Pairing of 8 active electrons in shells of a circular disc: quasi-spin bounds

The model keeps five levels at ε = 0, 0.9, 2, 2.4, 3.5 (in model units), with room for Ω = 1, 2, 2, 1, 2 time-reversed pairs. All 8 electrons are paired (seniority 0). With p_j pairs in level j, and S₊ = Σ S_j₊ creating a pair in any state,
H = 1.8 p₂ + 4 p₃ + 4.8 p₄ + 7 p₅ − G S₊S₋, G = 2.
Bound the lowest energy E in this sector.

Bounds are rounded outwards (lower ones down, upper ones up), and the terms that go into them to the safe side. Gaps come from the printed numbers, unless stated otherwise.

The levels are quasi-spins 1/2, 1, 1, 1/2, 1, with S_j₊S_j₋ = p_j(Ω_j − p_j + 1). The Fermi sea p = (1, 2, 1, 0, 0) gives E ≤ 7.6 − 2·(1·1 + 2·1 + 1·2) = −2.4. The total quasi-spin is ≤ 4, so its Casimir gives S₊S₋ ≤ 4·5 = 20 and E ≥ 7.6 − 2·20 = −32.4. The state φ that attains 20 fills each level to 1/2, and has energy (1/2)·30.4 − 40 ≤ −24.80.

Cauchy–Schwarz. Here the hole ordering S₊S₋ = S₋S₊ does better. With weights w = 0.11, 0.24, 0.25, 0.15, 0.25 of sum 1, S₋S₊ ≤ Σ S_j₋S_j₊/w_j, so H ≥ Σ f_j(p_j) with convex f_j:
f₁ = −(2/0.11)(p + 1)(1 − p), increments 18.18
f₂ = 1.8 p − (2/0.24)(p + 1)(2 − p), increments 1.80, 18.47
f₃ = 4 p − (2/0.25)(p + 1)(2 − p), increments 4.00, 20.00
f₄ = 4.8 p − (2/0.15)(p + 1)(1 − p), increments 18.13
f₅ = 7 p − (2/0.25)(p + 1)(2 − p), increments 7.00, 23.00
The 4 smallest increments end at 18.13 (next: 18.18) and give p = (0, 1, 1, 1, 1), so E ≥ −18.182 − 14.867 − 12 + 4.8 − 9 ≥ −49.25.

Schur complement. The state φ draws 4 of 8 places without replacement, so its energy variance is (4·4/7)·[159.52/8 − (30.4/8)²] ≤ 12.572. Orthogonal to φ the quasi-spin is ≤ 3, so S₊S₋ ≤ 3·4 and H ≥ 7.6 − 2·12 = −16.4. The lower root of (−24.8 − E)(−16.4 − E) = 12.572 gives E ≥ −26.10.

Two-level pieces. Write H as a sum of four pieces, each with one step of the spectrum and a share of G, so that E is at least the sum of their minima. With q pairs above level k, a piece is tridiagonal in q, for two quasi-spins that Perron–Frobenius makes maximal.
k | piece | quasi-spins | q | lowest ≥
1 | 1.8 q − 0.36 S₊S₋ | 1/2, 7/2 | 3 to 4 | −1.159
2 | 2.2 q − 0.74 S₊S₋ | 3/2, 5/2 | 1 to 4 | −9.738
3 | 0.8 q − 0.26 S₊S₋ | 5/2, 3/2 | 0 to 3 | −4.165
4 | 2.2 q − 0.64 S₊S₋ | 3, 1 | 0 to 2 | −10.998
Piece 1 has diagonal (−0.36, 1.44) and off-diagonal −0.36·(4). Shifted by 1.159, its pivots are 0.799, 0.0038 > 0.
Piece 2 has diagonal (−3.72, −4.48, −2.28, 2.88) and off-diagonal −0.74·(√24, 6, √24). Shifted by 9.738, its pivots are 6.02, 3.07, 1.05, 0.045 > 0.
Piece 4 has diagonal (−7.68, −6.76, −3.28) and off-diagonal −0.64·(√24, √24). Shifted by 10.998, its pivots are 3.32, 1.28, 0.0094 > 0.
Summing all four, E ≥ −26.060.

Barta. No off-diagonal element of H is positive, so E is at least the least local energy Hψ/ψ of any ψ > 0. With the amplitude Π x_j^p_j on each placement of the 4 pairs, Hψ/ψ = Σ 2ε_j p_j − G[4 + (Σ p_j/x_j)(Σ (Ω_j − p_j) x_j)]. For x = 1, 0.923, 0.798, 0.755, 0.665, the five lowest of the 26 fillings p and the highest are
(1, 0, 0, 1, 2): 18.8 − 2·(4 + 5.33203·3.442) ≥ −25.906
(0, 0, 1, 1, 2): 22.8 − 2·(4 + 5.5852·3.644) ≥ −25.905
(1, 2, 1, 0, 0): 7.6 − 2·(4 + 4.42·2.883) ≥ −25.886
(1, 0, 2, 1, 0): 12.8 − 2·(4 + 4.8308·3.176) ≥ −25.886
(1, 2, 0, 1, 0): 8.4 − 2·(4 + 4.4914·2.926) ≥ −25.884
(0, 2, 0, 0, 2): 17.6 − 2·(4 + 5.1744·3.351) ≥ −25.079
So E ≥ −25.906.

The projected BCS state (S₁₊ + 0.9 S₂₊ + 0.78 S₃₊ + 0.74 S₄₊ + 0.65 S₅₊)⁴|0⟩/4! has a squared norm of about 11.9, the t⁴ coefficient of (1 + t) (1 + 0.81 t)² (1 + 0.6084 t)² (1 + 0.5476 t) (1 + 0.4225 t)². It has ⟨p⟩ ≈ 0.630, 1.15, 0.983, 0.461, 0.778 and, from unrounded values, Σ 2ε_j⟨p_j⟩ ≤ 13.66083 and ⟨S₊S₋⟩ ≥ 19.620133, so E ≤ 13.66083 − 2·19.620133 ≤ −25.5794. Barta's least and greatest local energies Hψ/ψ for a converged ψ > 0 (26 components, 10 ms) give −25.5802 ≤ E ≤ −25.5801, with ⟨p⟩ ≈ 0.632, 1.14, 0.986, 0.464, 0.775. That upper bound is a gain of 23.1801 on the sea, of which this projected state misses 0.0030%.

The column G = 2 gives the gap from each lower bound above to −25.5801, as a share of that gain. The other two use their own gains, and retuned, unrounded bounds.
method | G = 0.5 | G = 2 | G = 8 | time
Casimir | 175% | 29% | 6.6% | <1 ms
Cauchy–Schwarz | 173% | 102% | 85% | 30 ms
Schur | 108% | 2.2% | 0.023% | <1 ms
two-level pieces | 36% | 2.1% | 0.11% | 60 ms
Barta | 21% | 1.4% | 0.077% | 30 ms